Two-sided bounds on the ionization energies of cis-HNAsH

HNAsH is a chain H–N–As–H′ with dihedral angle τ (0° is cis), with z pointing from N to As and H in the yz plane on the +y side. It has N–H = 1.03 Å, N–As = 1.71 Å, As–H′ = 1.57 Å, ∠HNAs = 114°, ∠H′AsN = 103° and τ = 0°. Ĥ is the Coulomb Hamiltonian of 8 electrons (34 more are frozen) in 8 orbitals: 14a′² 15a′² 16a′² 5a″² of Hartree–Fock (RHF) in cc-pVDZ, and the 4 virtual combinations closest to the STO-3G space. Its rounded integrals define a finite-basis problem, not the continuum one. Energies are in eV, with totals counted from E(RHF) = −2289.718 Eh. The Fock levels are 14a′ −16.32 (43% on N), 15a′ −12.09 (71% on N), 16a′ −10.74 (54% on As), 5a″ −10.62 (58% on N), 6a″ 3.10 (58% on As), 17a′ 8.95 (56% on As), 18a′ 11.72 (55% on As) and 19a′ 16.70 (52% on H). Percentages are uncertified weights of orbitals on atoms and, below, of vectors in excitations i → a of the RHF determinant (only the largest are listed).

ψ is the lowest of 924 ¹A′ states (in Cs). Bound the vertical ionization energies I₁ ≤ I₂ ≤ …, counted within each symmetry, to ²A″ and ²A′ states of HNAsH⁺ in the same orbitals, with trial spaces of up to n + 1 holes and n particles (1h, 2h1p, …) and sharp floors under higher levels. Bounds are rounded outwards. Widths are taken from the printed bounds; other table entries, intermediate steps and diagnostics use unrounded values.

As exceptions, the intervals for I + ε and comparisons between bounds come from the printed numbers. In the tables, the Ritz value θ₁ is an upper bound, and so is rounded up.

A converged Temple bound fixes ψ's energy at −2.2658. Counted from there, Ritz values θ_j are upper bounds on I_j. Let W be the Gram matrix of their residuals, with W₁₁ = σ₁². Let β_m be level m + 1, rounded down after an untimed diagonalization and proved by a Cholesky factorization, so that I_(m+1) ≥ β_m. If θ_m < β_m, the eigenvalues of the m×m matrix θ_j δ_jk − W_jk/√((β_m − θ_j)(β_m − θ_k)) are lower bounds on I₁ to I_m (Lehmann; Temple for m = 1).

²A″ has 1148 states, beginning with 90% 5a″ hole, 41% 15a′ 16a′ → 6a″, 86% 15a′ 16a′ → 6a″ and 61% 5a″² → 6a″, and β₁ = 14.72, β₂ = 15.65 and β₃ = 16.91. The bare 5a″ hole has θ = 10.623 + 2.266, and 30% of its variance is from 2h1p terms; its largest part is 12% 15a′ 5a″² → 6a″ 18a′. At 4h3p, θ₁ = 10.793, θ₂ = 14.762, W₁₁ = 1.193, W₂₂ = 2.043 and |W₁₂| = 0.06774. Temple gives I₁ ≥ 10.793 − 1.193/(14.72 − 10.793) ≈ 10.48. For m = 2 the diagonal is 10.793 − 1.193/4.857 = 10.55 and 14.762 − 2.043/0.888 = 12.46, and the coupling 0.06774/√(4.857×0.888) = 0.0326, so I₁ ≥ 10.54 and I₂ ≥ 12.46.
space | size | ms | θ₁ | σ₁ | I₁ ≥ (m = 1) | I₁ ≥ (m = 2) | I₁ ≥ (m = 3) | I₂ without β₁
1h | 1 | 3 | 12.89 | 7.89 | −21.08 | – | – | –
2h1p | 29 | 7 | 11.83 | 5.78 | 0.30 | – | – | ≤ 16.13
3h2p | 197 | 11 | 10.91 | 2.53 | 9.22 | −37.18 | −17.72 | [9.55, 15.27]
4h3p | 574 | 43 | 10.80 | 1.09 | 10.48 | 10.54 | 10.59 | [13.72, 14.77]
5h4p | 951 | 170 | 10.775 | 0.383 | 10.737 | 10.744 | 10.751 | [14.657, 14.724]
6h5p | 1119 | 280 | 10.7731 | 0.0823 | 10.7713 | 10.7716 | 10.7719 | [14.7191, 14.7215]
At 5h4p, m = 3 is 1.6 times as tight as Temple. At 3h2p, m = 2 is 28 times looser than Temple.

²A′ has 1204 states, beginning with 65% 16a′ hole, 60% 15a′ hole, 87% 16a′ 5a″ → 6a″ and 70% 14a′ hole, and β₁ = 11.03, β₂ = 14.74 and β₃ = 15.61. The bare 16a′ hole has θ = 10.740 + 2.266, and 25% of its variance is from 2h1p terms; its largest part is 19% 15a′ 16a′ 5a″ → 6a″ 18a′. At 4h3p, Temple gives I₁ ≥ 10.042 − 1.543²/(11.03 − 10.042) ≈ 7.63.
space | size | ms | θ₁ | σ₁ | I₁ ≥ (m = 1) | I₁ ≥ (m = 2) | I₁ ≥ (m = 3) | I₂ without β₁
1h | 3 | 8 | 13.01 | 8.96 | – | −250 | – | [−31.03, 14.36]
2h1p | 39 | 8 | 11.27 | 6.06 | – | −13.78 | – | [1.52, 12.74]
3h2p | 215 | 14 | 10.26 | 3.38 | −4.38 | 6.91 | −27.93 | [9.01, 11.27]
4h3p | 602 | 51 | 10.05 | 1.54 | 7.63 | 9.43 | 9.54 | [10.48, 11.10]
5h4p | 989 | 220 | 10.004 | 0.553 | 9.705 | 9.937 | 9.948 | [10.981, 11.040]
6h5p | 1165 | 390 | 9.9996 | 0.133 | 9.9824 | 9.9958 | 9.9964 | [11.0299, 11.0355]
At 6h5p, m = 3 is 5.4 times as tight as Temple.

The best bounds, including those from β, compare with Koopmans' theorem (ε is the Fock level, as rounded) as follows, for the distinct tabulated levels enclosed to within 2 eV:
state | largest part | I | width/I | Koopmans' −ε | I + ε
1 ²A′ | 65% 16a′ hole | [9.9964, 9.9996] | 0.032% | 10.74 | [−0.7436, −0.7404]
1 ²A″ | 90% 5a″ hole | [10.7719, 10.7731] | 0.011% | 10.62 | [0.1519, 0.1531]
2 ²A′ | 60% 15a′ hole | [11.03, 11.0355] | 0.050% | 12.09 | [−1.0600, −1.0545]
2 ²A″ | 41% 15a′ 16a′ → 6a″ | [14.72, 14.7215] | 0.010% | – | –

So 1 ²A′ lies at least 0.7723 eV below 1 ²A″, against Koopmans' order.